O(5) quantum rotors on the nbo net

Each site of the infinite nbo net (the face and edge centres of a cubic lattice, with square-planar bonds) has a unit vector n with 5 components, whose squared angular momentum L² has levels l(l + 3). A site has 4 neighbours.
H = ½ Σ L_i² − Σ_⟨ij⟩ n_i·n_j.
Bound the ground-state energy per site, e.

Bounds are rounded outwards (lower ones down, upper ones up). Gaps come from the printed bounds.

Write the coupling as −2n·γn, where the matrix γ has 1/4 on bonds. Then −1 ≤ γ ≤ 1, and dropping L² gives e ≥ −2. Next give each bond the share |γ_ij| of its ends' kinetic energy. Its ground state is rotation invariant, and there it is |γ_ij| times the pendulum L² − 4 cos θ, with cos θ = n_i·n_j, which is tridiagonal on the zonal harmonics C_l, since cos θ C_l = ((l + 3)C_(l+1) + l C_(l−1))/(2l + 3). Its off-diagonal entries are negative, so putting any positive numbers in place of the C_l bounds it by the least ratio of a row's value to its C_l. Successive ratios C_l/C_(l−1) = 0.183, 0.109, 0.083, 1, 1, … give at least −0.7324. The shares add up to ½ per site, so e ≥ −0.367.

Completing a square gives L_i² ≥ div F_i − F_i² for any tangent field F_i. For a matrix B = b(γ), let F_i be the part of (Bn)_i tangent to the sphere, and s = n_i·(Bn)_i. Then L_i² ≥ 4(B_ii − s) + s² − (Bn)_i², and s² − 4s ≥ −4. What is left of H is a quadratic form in unit vectors, which its extreme eigenvalue bounds, so
e ≥ 2 tr b − 2 − ½ max(b² + 4γ),
with the trace taken per site and the maximum over −1 ≤ γ ≤ 1. Closed walks give tr γ² = 4/4² = 1/4, tr γ⁴ = 28/4⁴ and tr γ⁶ = 248/4⁶, while tr γ = tr γ³ = tr γ⁵ = 0.
b = 2.32 − 0.862γ has tr b = 2.32 and b² + 4γ = 5.3824 + 0.00032γ + 0.743044γ² ≤ 6.1258, so e ≥ −0.423.
b = 2.282 − 0.923γ − 0.247γ² has tr b = 2.22025 and b² + 4γ = 5.207524 − 0.212572γ − 0.275379γ² + 0.455962γ³ + 0.061009γ⁴ ≤ 5.2366, so e ≥ −0.178.
b = 2.24 − 0.892γ − 0.234γ² − 0.105γ³ has tr b = 2.1815 and b² + 4γ = 5.0176 + 0.00384γ − 0.252656γ² − 0.052944γ³ + 0.242076γ⁴ + 0.04914γ⁵ + 0.011025γ⁶ ≤ 5.0181, so e ≥ −0.147.
The spherical model's b = √(4.749 − 4γ) has tr b ≥ 2.12479 by Gauss quadrature, so e ≥ −0.125.

From above, independent rotors with |ψ|² = exp(κ cos θ) have ⟨cos θ⟩ = m(κ) = I_(5/2)(κ)/I_(3/2)(κ) and energy ½κm − 2m². No κ that was tried goes below 0. Let h = 4γn. The Jastrow state |ψ|² = exp(½β Σ n·h) has, by parts, the energy (½β − ½)⟨n·h⟩. Take β = 0.46. Given the neighbours, n·h has the mean |h|m(β|h|). As m(x)/x falls, |h| ≤ 4, and ⟨h²⟩ ≥ 4 by Griffiths' inequality, ⟨n·h⟩ ≥ m(1.84) ≥ 0.3370, and e ≤ −0.090. Let |ψ|² be the distribution of the directions of Gaussian vectors, each component with covariance R = (4 + 2.1 − 4γ)^(−1/2). Their correlation ρ ≥ 0.0897 across bonds gives ⟨n_i·n_j⟩ = (128/(45π))ρ ₂F₁(½, ½; 7/2; ρ²) ≥ 0.0812. The kinetic energy is ⅛ of the Fisher information under rotations, which forgetting the lengths can't raise. So it is at most (5/2)(R_ii (R⁻¹)_ii − 1) ≤ 0.0807, and e ≤ 0.0807 − 2 × 0.0812 ≤ −0.081.

The table collects the lower bounds, by the degree of b. Gaps to −0.090 are relative to the best trial state's |e|, 0.090.
method | e ≥ | gap | seconds
single bonds | −0.367 | 308% | –
degree 1 | −0.423 | 370% | 0.005
degree 2 | −0.178 | 98% | 0.007
degree 3 | −0.147 | 63% | 0.01
degree 5 | −0.127 | 41% | 0.01
degree 8 | −0.126 | 40% | 0.04
square root | −0.125 | 39% | 0.1
So −0.125 ≤ e ≤ −0.090. Second-order perturbation theory gives −(2 × 1)/20 ≈ −0.100, which isn't excluded. Spin waves give −2 + 2 × 1.924 ≈ 1.85, above a trial state.

With the coupling scaled, and the better lower bound's gap relative to the size of the upper bound:
factor | e ≥ (bonds) | e ≥ (square root) | e ≤ | state | gap
1/8 | −0.00625 | −0.00196 | −0.00155 | Jastrow | 26%
1/4 | −0.02486 | −0.00782 | −0.00620 | Jastrow | 26%
1/2 | −0.0975 | −0.0313 | −0.0243 | Jastrow | 29%
2 | −1.234 | −0.559 | −0.333 | Gaussian | 68%
4 | −3.59 | −2.31 | −1.81 | product | 28%
16 | −21.96 | −18.61 | −17.77 | product | 4.7%